23 + 2 unequal charges on the sphere S² with the long-range repulsion −r

25 classical particles lie on the unit sphere in ℝ³: 23 of kind A with charge q = 1 and 2 of kind B with charge q = 2. A pair at chord distance r has the energy qq′ times −r. Enclose the lowest total energy E₀.

Bounds are rounded outwards (lower ones down, upper ones up). Unless stated otherwise, gaps come from the printed bounds.

With t = x·y = 1 − r²/2, two unit charges have f(t) = −(2 − 2t)^(1/2). The zonal polynomials of S² are P₁ = t, P₂ = (3t² − 1)/2, P₃ = (5t³ − 3t)/2, P₄ = (35t⁴ − 30t² + 3)/8, … By the addition theorem, Σ_ij z_i z_j P_k(t_ij) ≥ 0 for any weights z.

First take z = q. Then any h = Σ c_k P_k ≤ f with c₁, c₂, … ≥ 0 gives E₀ ≥ [729c₀ − 31h(1)]/2, as Σq = 27 and Σq² = 31. That is the Delsarte–Yudin problem for M = 729/31 ≈ 23.516 equal particles. If their low multipoles vanished, a particle's partners would have Σ t^j = M⟨t^j⟩ − 1, with the uniform average ⟨t^j⟩, that is −1, 6.8387, −1, 3.7032, −1, 2.3594, … The best h of degree m touches f at the nodes t of their Gauss or Radau rule, with weights w, and proves 15.5 Σ w f. The table skips some m, and uses the unrounded t and w.
m | t (w) | f(t) | lower bound
1 | −0.044 (22.52) | −1.445 | −504.5
2 | −1 (5.59), 0.271 (16.92) | −2.000, −1.207 | −490.03
3 | −0.601 (11.12), 0.498 (11.4) | −1.789, −1.002 | −485.34
4 | −1 (2.44), −0.335 (11.32), 0.598 (8.75) | −2.000, −1.634, −0.8971 | −484.104
5 | −0.793 (6), −0.078 (9.72), 0.665 (6.8) | −1.894, −1.469, −0.8187 | −483.592
7 | −0.894 (3.15), −0.476 (6.42), 0.134 (7.45), 0.705 (5.5) | −1.946, −1.718, −1.316, −0.7683 | −483.416

A single h touches f at the same t for all pairs, whatever their charges. Instead give pairs of the kinds a and b their own h_ab = c_ab + Σ G_k[a, b] P_k ≤ f. If the matrices G_k are positive semidefinite, each multipole term T_k = ½ Σ_ij q_i q_j G_k[a_i, a_j] P_k(t_ij) is nonnegative, and E is a constant plus Σ_pairs qq′(f − h_ab) + Σ T_k. A certificate of degree 4, checked in interval arithmetic, is
h_AA = −1.34221 + 0.78 P₁ + 0.1609 P₂ + 0.0555 P₃ + 0.0168 P₄
h_AB = −1.34361 + 0.7739 P₁ + 0.1533 P₂ + 0.0477 P₃ + 0.0119 P₄
h_BB = −1.34571 + 0.7679 P₁ + 0.1461 P₂ + 0.041 P₃ + 0.0085 P₄
The G_k pass an exact positivity test, with determinants 4.1×10⁻⁵, 6.6×10⁻⁶, 2.1×10⁻⁷, 1.2×10⁻⁶. The constant is qq′c_ab for each pair, less ½q² Σ_k G_k[a, a] for each particle:
E₀ ≥ 253 × (−1.34221) + 92 × (−1.34361) + 4 × (−1.34571) − 11.5 × 1.0132 − 4 × 0.9635 = −484.07989.

Semidefinite programs give the best certificates. The middle columns are the dual optimum's nearest shell with at least 0.05 partners, as t (partners), and are uncertified.
degree | A around A | A around B | B around B | lower bound | seconds
1 | −0.032 (22) | −0.075 (23) | −0.12 (1) | −504.4 | 0.08
2 | 0.288 (16.61) | 0.227 (16.87) | 0.162 (1) | −490.01 | 0.1
4 | 0.622 (8.64) | 0.523 (8.42) | 0.426 (1) | −484.059 | 0.2
6 | 0.727 (5.6) | 0.576 (6.73) | 0.451 (1) | −483.3827 | 0.3
8 | 0.744 (5.01) | 0.613 (5.5) | 0.487 (1) | −483.3179 | 0.4
13 | 0.745 (4.93) | 0.612 (5.5) | 0.489 (1) | −483.3155 | 0.5
22 | 0.746 (4.9) | 0.613 (5.48) | 0.489 (1) | −483.3149 | 0.99

The best of 800 numerical descents (point group C2v) has its nearest pairs in these ranges (up to four in a row).
pairs | t (partners) | energy of all such pairs
A around A | 0.79 to 0.58 (4.78), 0.52 (0.35), 0.45 (0.35), 0.39 (0.35) | −349.38707
A around B | 0.62 to 0.59 (7), 7×10⁻⁵ to −8×10⁻⁵ (9), −0.59 to −0.62 (7) | −125.91167
B around B | −1 (1) | −8.00000
So −483.3149 ≤ E₀ ≤ −483.2987. Relative to the correlation energy (the 17.97 saved over random positions), the gap is 0.65% with a single h of degree 7, and with matrices 117% at degree 1, 37% at 2, 4.2% at 4, 0.47% at 6, 0.11% at 8, 0.093% at 13 and 0.090% at 22.

From unrounded values, the last gap comes from f − h on AA pairs (34%), T₁₁ (16%), f − h on BB pairs (13%), T₇ (12%) and other terms, each no larger (25% in all). In the degree-22 certificate, the top eigenvectors of G₁, G₂, …, times the charges, weight a B 1.98, 1.86, 1.63, 1.27, 0.78 times as much as an A, against the charge ratio 2.